Inner projections for two particles in a two-dimensional trap, with van der Waals repulsion

Two particles in ℝ² have H = ½(p₁² + p₂² + r₁² + r₂²) + V in oscillator units, with V = 50/r⁶ at distance r. E is the lowest level with relative angular momentum 1 (as for polarized fermions) and an unexcited centre of mass.

Bounds are rounded outwards (lower ones down, upper ones up). Gaps come from the printed numbers.

Write the state as f(r) times the free r exp(−r²/4). On f, H = 3 + K + V, and means ⟨…⟩ have the weight r³ exp(−r²/2). Here Krᵏ = k rᵏ − k(k + 2) rᵏ⁻², so Kr = −3/r + r and Kr² = −8 + 2r². Its levels are 0, 2, 4, … ⟨Krᵏ⟩ = 0 and ⟨r⟩ = μ = (3/2)√(π/2) ≈ 1.879971 give ⟨r⁻¹⟩ = (1/3)μ, ⟨r²⟩ = 4, ⟨r³⟩ = 5μ, ⟨r⁴⟩ = 24, ⟨r⁵⟩ = 35μ, ⟨r⁶⟩ = 192, ⟨r⁷⟩ = 315μ, ⟨r⁸⟩ = 1920, ⟨r⁹⟩ = 3465μ and ⟨r¹⁰⟩ = 23040.

Schwarz's inequality gives V ≥ |g⟩⟨g|/⟨g²/V⟩ for any g. Choosing g = (K − ε)f makes this weaker repulsion solvable: it lifts as many of K's levels above ε as the quadratic form G = ⟨fg⟩ + ⟨g²/V⟩ has negative directions. Try f = 1, with Kf = 0 and 1/V = r⁶/50:
⟨r⁶f²⟩ = ⟨r⁶⟩ = 192.
So G = (96/25)ε² − ε, negative from 0 to 0.260. Hence E − 3 ≥ 0.260.

At ε = 1.1, one level must be lifted:
f = 1 − r − 0.014r²
g = 3/r − 0.988 + 0.1r − 0.0126r²
⟨fg⟩ ≈ ⟨3/r − 3.988 + 1.046r − 0.098768r² + 0.0112r³ + 0.0001764r⁴⟩ ≈ −0.4271
⟨g²/V⟩ ≈ ⟨0.18r⁴ − 0.11856r⁵ + 0.03152288r⁶ − 0.005464r⁷ + 0.000697952r⁸ − 0.0000504r⁹ + 3.175200×10⁻⁶r¹⁰⟩ ≈ 0.4204.
G ≈ −0.0067 < 0, so E − 3 ≥ 1.1. Bazley's projection on 1, 2, 4, 8 and 16 of K's eigenfunctions gives 0.260, 0.694, 1.149, 1.182 and 1.2029.

Building f from the first n of 1, r, r², …, with Rayleigh–Ritz in r², r³, r⁴, …, encloses E − 3. Gaps are relative to V's shift of this level, about 1.21.
n | lower | upper | gap | time
2 | 1.10 | 1.38 | 23% | 8 ms
3 | 1.10 | 1.26 | 13% | 10 ms
4 | 1.13 | 1.25 | 9.9% | 10 ms
6 | 1.199 | 1.219 | 1.7% | 20 ms
8 | 1.201 | 1.213 | 0.99% | 40 ms
12 | 1.2070 | 1.2085 | 0.12% | 60 ms
16 | 1.20780 | 1.20802 | 0.018% | 0.12 s
24 | 1.207902 | 1.207925 | 0.0019% | 0.24 s
So 4.207902 ≤ E ≤ 4.207925.